An image state outside a metal in a pressing field and a parallel magnetic field

The image charge is 1, and its plane lies β = 3 behind the wall, so v = 0.25/(z + 3). In atomic units H = −½ d²/dz² + V on the continuum z > 0, with a hard wall at 0 and V = −v + 0.001z + 0.00005z², for B = 0.01 and an orbit centred on the wall. Enclose E, the third level.

Bounds are rounded outwards (lower ones down, upper ones up), and coefficients so as to lower each tangent and raise the parabola. Gaps and percentages come from the printed numbers.

Near 0, v ≈ 1/12 − (1/36)z, and far out v ≈ 0.25/z − 0.75/z². Since V ≥ −0.25/z, the Coulomb level with two nodes, n = 3, gives E ≥ −0.25²/(2·3²) = −1/288. V is convex in 1/z, so it lies above its tangent at z = 14, 0.0548 − 0.64/z. Hence E ≥ 0.0548 − 0.64²/(2·3²) ≥ 0.03204. V is concave in z², so it lies below the parabola −0.00559 + 0.00008682z² that touches at z = 20. Its frequency is ω = √0.00017364, so E ≤ −0.00559 + 5.5ω ≤ 0.06689.

Some values, each from the unrounded v:
z | z·v | V | tangent | parabola
0.6 | 0.0417 | −0.0688 | −1.01 | −0.00556
2 | 0.100 | −0.0478 | −0.265 | −0.00524
5 | 0.156 | −0.0250 | −0.0732 | −0.00342
9 | 0.188 | −0.00778 | −0.0163 | 0.00144
10 | 0.192 | −0.00423 | −0.00920 | 0.00309
20 | 0.217 | 0.0291 | 0.0228 | 0.0291
30 | 0.227 | 0.0674 | 0.0335 | 0.0725
50 | 0.236 | 0.170 | 0.0420 | 0.211
90 | 0.242 | 0.492 | 0.0477 | 0.698

Temple's E ≥ ⟨H⟩ − variance/(ρ − ⟨H⟩) needs a floor ρ under all but three levels. The tangent at z = 17, with n = 4, gives 0.07547 − 0.961²/(2·4²) ≥ 0.0466, which is below E. Counting nodes in a staircase below V gives ρ = 0.084.

Lehmann's and Ritz's bounds from z (1 + αz)exp(−αz), with a geometric sequence of α chosen afresh in each row. The moments (uncertified) are Ritz's, and the variance is that of the mixture with the highest Temple bound. Gaps are relative to the last ⟨v⟩.
functions | first α | ratio | ⟨z⟩ | ⟨v⟩ | variance | lower | upper | gap/⟨v⟩ | seconds, given the α
3 | 0.2 | 1.2 | 19.2 | 0.0183 | 4.6e-4 | 0.035 | 0.070 | 2.3 | 0.02
4 | 0.2 | 1.3 | 21.5 | 0.0144 | 2.8e-4 | 0.050 | 0.066 | 1.0 | 0.02
5 | 0.2 | 1.2 | 17.4 | 0.0174 | 2.5e-4 | 0.051 | 0.063 | 0.78 | 0.02
7 | 0.3 | 1.2 | 18.9 | 0.0153 | 3.4e-5 | 0.0592 | 0.0605 | 0.085 | 0.03
10 | 0.2 | 1.2 | 18.6 | 0.0153 | 8.5e-6 | 0.05994 | 0.06017 | 0.015 | 0.03
14 | 0.1 | 1.2 | 18.7 | 0.0153 | 1.5e-6 | 0.060112 | 0.060135 | 0.0015 | 0.04
19 | 0.09 | 1.2 | 18.7 | 0.0153 | 9.9e-8 | 0.0601293 | 0.0601319 | 1.7e-4 | 0.06

So 0.0601293 ≤ E ≤ 0.0601319. Half of the variance comes from z < 29 with three functions, and from z < 32 with 19. Relative to ⟨v⟩, the earlier lower bounds fall short of the best upper one by 416% (Coulomb) and 184% (tangent).

Varying β:
β | tangent | parabola | lower | upper
1.05 | 0.02983 | 0.06592 | 0.056201 | 0.056222
2.1 | 0.0312 | 0.06646 | 0.058656 | 0.058678
3 | 0.03204 | 0.06689 | 0.060129 | 0.060132
4.2 | 0.03298 | 0.06741 | 0.061575 | 0.061599
8.4 | 0.03531 | 0.06884 | 0.064717 | 0.064743